A sum of squares for a compass model on a ring of seven sites

Each site has a spin ½ with Pauli matrices X, Y, Z, and a string is a product of these. Enclose the lowest eigenvalue E₀ of
  H = Z₁Z₂ + X₁X₇ + X₂X₃ + Z₃Z₄ + Y₄Y₅ + X₅X₆ + Z₆Z₇

Bounds are rounded outwards (lower ones down, upper ones up). Unless stated otherwise, percentages come from the rounded numbers as printed.

Giving each term its own lowest eigenvalue, E₀ ≥ −7. The aim is to write the energy as a constant plus squares A†A, whose means cannot be negative. In A†A, two strings with real coefficients leave a cross term only if they commute, and a relative factor i reverses that. Take
  A₁ = 3X₂X₃ − 3Y₄Y₅ − 2iZ₁Y₂X₃ + 2iY₄Z₅X₆
    A₁†A₁ = 26 − 18X₂X₃Y₄Y₅ + 12Z₁Z₂ + 12X₅X₆ − 8Z₁Y₂X₃Y₄Z₅X₆
  A₂ = 8 + 3X₂X₃ + 5Z₃Z₄ + 3Y₄Y₅
    A₂² = 107 + 48X₂X₃ + 80Z₃Z₄ + 48Y₄Y₅ + 18X₂X₃Y₄Y₅
  A₃ = 3 + 2X₁X₇ + 2Z₆Z₇ − iZ₁Y₂X₃ − iY₄Z₅X₆
    A₃†A₃ = 19 + 12X₁X₇ + 12Z₆Z₇ − 4Y₁Y₂X₃X₇ + 4Y₄Z₅Y₆Z₇ + 2Z₁Y₂X₃Y₄Z₅X₆
  A₄ = 2Z₁ + 2Z₂ + iY₂X₃ + iY₁X₇
    A₄†A₄ = 10 + 8Z₁Z₂ + 4X₁X₇ + 4X₂X₃ + 2Y₁Y₂X₃X₇
  A₅ = 2X₅ + 2X₆ + iY₄Z₅ − iY₆Z₇
    A₅†A₅ = 10 + 8X₅X₆ + 4Y₄Y₅ + 4Z₆Z₇ − 2Y₄Z₅Y₆Z₇
Let W = A₁†A₁ + A₂² + 4A₃†A₃ + 8A₄†A₄ + 8A₅†A₅, and compare it with the energy term by term:
operator | coefficient in W | in 80H
Z₁Z₂ | 12 + 8·8 = 76 | 80
X₁X₇ | 4·12 + 8·4 = 80 | 80
X₂X₃ | 48 + 8·4 = 80 | 80
Z₃Z₄ | 80 | 80
Y₄Y₅ | 48 + 8·4 = 80 | 80
X₅X₆ | 12 + 8·8 = 76 | 80
Z₆Z₇ | 4·12 + 8·4 = 80 | 80
X₂X₃Y₄Y₅ | −18 + 18 = 0 | 0
Z₁Y₂X₃Y₄Z₅X₆ | −8 + 4·2 = 0 | 0
Y₁Y₂X₃X₇ | 4·(−4) + 8·2 = 0 | 0
Y₄Z₅Y₆Z₇ | 4·4 + 8·(−2) = 0 | 0
1 | 26 + 107 + 4·19 + 8·10 + 8·10 = 369 | 0
So 80H = W − 369 + 4Z₁Z₂ + 4X₅X₆. As ⟨W⟩ ≥ 0 and no string's mean exceeds 1 in size, E₀ ≥ (−369 − 4 − 4)/80 = −4.7125.

For an upper bound, take these blocks side by side (unnormalized, with Z = 1 on ↑):
  3|↑↑↑⟩ − 5|↑↑↓⟩ − 7|↑↓↑⟩ + 2|↑↓↓⟩ + |↓↑↑⟩ − 2|↓↑↓⟩ − |↓↓↑⟩ + 2|↓↓↓⟩ on sites 1, 6 and 7, with ⟨Z₁⟩ = 77/97, ⟨X₆⟩ = −72/97, ⟨X₁X₇⟩ = −54/97, ⟨Z₆Z₇⟩ = −61/97
  |↑↓⟩ − 4|↓↑⟩ on sites 2 and 3, with ⟨Z₂⟩ = −15/17, ⟨Z₃⟩ = 15/17, ⟨X₂X₃⟩ = −8/17
  |↑↑⟩ − |↑↓⟩ + 4|↓↑⟩ + 4|↓↓⟩ on sites 4 and 5, with ⟨Z₄⟩ = −15/17, ⟨X₅⟩ = 15/17, ⟨Y₄Y₅⟩ = −8/17
A term's mean is the product of its parts' means in the blocks. This gives ⟨H⟩ = (77/97)·(−15/17) − 54/97 − 8/17 + (15/17)·(−15/17) − 8/17 + (15/17)·(−72/97) − 61/97 ≤ −4.2606.

Hence −4.7125 ≤ E₀ ≤ −4.2606, a gap of 11% of the trial energy's depth below the spectrum's mean (at 0). Numerically (uncertified) E₀ ≈ −4.3813, so the lower bound has 73% of the slack. Of the unrounded lower bound's slack in the ground state, in shares rounded to add up, the squares in turn hold 8%, 22%, 38%, 11%, 10%, and the leftover terms 11%.